The one-dimensional exponential model of [H–He–H–H]⁺

Four electrons on a continuous line repel by w(r) = exp(−r/3), in atomic units. Fixed nuclei of charges 1, 2, 1 and 1 at x = −2.25, −0.75, 0.75 and 2.25 attract each with v(x) = −exp(−|x + 2.25|/3) − 2 exp(−|x + 0.75|/3) − exp(−|x − 0.75|/3) − exp(−|x − 2.25|/3). E is the lowest singlet, and E′ the second singlet. Nuclear repulsion is not included.

Bounds, including those on v, orbital energies and Onsager's cost, are rounded outwards (lower ones down, upper ones up). Gaps and the percentage recovered come from the printed numbers.

Cutting the line at ±13 with Neumann conditions can only lower E, and v ≥ −0.078 outside. With one, two, three or four electrons out there, their repulsion dropped and the rest bounded as below, the energy is at least −6.970 − 0.078 = −7.048, −5.492 − 2 × 0.078 = −5.648, −3.099 − 3 × 0.078 = −3.333 or −4 × 0.078 = −0.312. So a lower bound for |x| < 13 holds on the whole line, up to −7.048.

At the nuclei, v(−2.25) = −1 − 2 exp(−0.5) − exp(−1) − exp(−1.5) = −2.804, v(−0.75) = −exp(−0.5) − 2 − exp(−0.5) − exp(−1) = −3.581, v(0.75) = −exp(−1) − 2 exp(−0.5) − 1 − exp(−0.5) = −3.187 and v(2.25) = −exp(−1.5) − 2 exp(−1) − exp(−0.5) − 1 = −2.565. Inside the cuts, orbitals 1 to 4 have energies of at least −3.099, −2.518, −2.023, −1.566. Dropping w gives E ≥ −2 × 3.099 − 2 × 2.518 = −11.234.

Onsager: w is positive definite, so the four electrons with countercharges 0.9, 1.1, 0.9 and 0.8 at −2.25, −0.75, 0.75 and 2.25 have energy ≥ 0, self-terms included. In place of their repulsion, v becomes −0.1 exp(−|x + 2.25|/3) − 0.9 exp(−|x + 0.75|/3) − 0.1 exp(−|x − 0.75|/3) − 0.2 exp(−|x − 2.25|/3), at a cost of ½(4 + 0.9² + 1.1² + 0.9² + 0.8²)w(0) + 2.7w(1.5) + 1.69w(3) + 0.72w(4.5) ≤ 6.156. The new levels inside the cuts give E ≥ −2 × 0.793 − 2 × 0.466 − 6.156 = −8.674, recovering 78% of w's effect (about 3.30).

A preliminary trial state gives E ≤ −7.93. Bazley's inequality w ≥ P[P(w + c)⁻¹P]⁻¹P − c holds for any projection P and shift c > 0. If P keeps the orbital products with energy under the cutoff −7.93 + 6c, all others stay at or above −7.93, and a finite matrix gives the bound. Projected singly, the pairs in the orbitals (1,1,2,2), even or odd under exchange, would trade means for harmonic means:
pair | number | ⟨w⟩ | 1/⟨1/(w + 0.1)⟩ − 0.1
(1,1) even | 1 | 0.731 | 0.689
(1,2) odd | 3 | 0.607 − 0.098 ≈ 0.509 | 0.472
(1,2) even | 1 | 0.607 + 0.098 ≈ 0.705 | 0.656
(2,2) even | 1 | 0.585 | 0.491
First order is about −11.234 + 0.731 + 3 × 0.509 + 0.705 + 0.585 ≈ −7.686. The cutoff −7.33 keeps 136 singlets and gives −7.936. The best trial state's main configurations in the first eight orbitals have these uncertified weights.
orbitals | energy | in that matrix's lowest state | in the best trial state
(1,1,2,2) | −2 × 3.099 − 2 × 2.518 = −11.234 | 0.7311 | 0.7287
(1,1,2,4) | −2 × 3.099 − 2.518 − 1.566 = −10.282 | 0.1473 | 0.1484
(1,2,2,3) | −3.099 − 2 × 2.518 − 2.023 = −10.158 | 0.0764 | 0.0768
(1,1,3,3) | −2 × 3.099 − 2 × 2.023 = −10.244 | 0.0215 | 0.0218
(1,1,2,3) | −2 × 3.099 − 2.518 − 2.023 = −10.739 | 0.0089 | 0.0089
(1,2,3,4) | −3.099 − 2.518 − 2.023 − 1.566 = −9.206 | 0.0032 | 0.0033
(1,1,4,4) | −2 × 3.099 − 2 × 1.566 = −9.330 | 0.0027 | 0.0028
all others | – | 0.0089 | 0.0093

Rayleigh–Ritz with walls at ±13 gives upper bounds, and gaps are relative to w's effect, 3.30.
c | cutoff | Neumann states | lower | upper | gap | time
0.1 | −7.33 | 136 | −7.9358 | −7.9304 | 0.16% | 80 ms
0.3 | −6.13 | 408 | −7.9334 | −7.9308 | 0.079% | 0.21 s
0.5 | −4.93 | 1039 | −7.9324 | −7.9309 | 0.045% | 0.74 s
With fewer states, Neumann cuts at ±4 give −8.019 inside but only −8.626 outside, and walls there give −7.838. Neumann cuts at ±6 give −7.935 inside and −7.774 outside, and walls there give −7.929. Altogether −7.9324 ≤ E ≤ −7.9309.

The same method encloses the other state.
state | bound without w (inside the cuts) | main orbitals and weight | lower | upper | minus E
second singlet | −10.739 | (1,1,2,3), 61% | −7.5119 | −7.5105 | [0.4190, 0.4219]

Moving the four nuclei gives:
spacings | nuclear repulsion | that plus E | E′ − E
0.5, 0.5, 0.5 | 5w(0.5) + 3w(1) + w(1.5) = 6.9885 | [−2.3129, −2.3106] | [0.5027, 0.5085]
1, 1, 1 | 5w(1) + 3w(2) + w(3) = 5.4908 | [−3.1885, −3.1852] | [0.4918, 0.4979]
1.5, 1.5, 1.5 | 5w(1.5) + 3w(3) + w(4.5) = 4.35942 | [−3.5730, −3.5714] | [0.4190, 0.4219]
2, 2, 2 | 5w(2) + 3w(4) + w(6) = 3.4932 | [−3.7219, −3.7198] | [0.3230, 0.3283]
3, 3, 3 | 5w(3) + 3w(6) + w(9) = 2.2952 | [−3.7527, −3.7506] | [0.1525, 0.1579]
The total falls at each step outwards.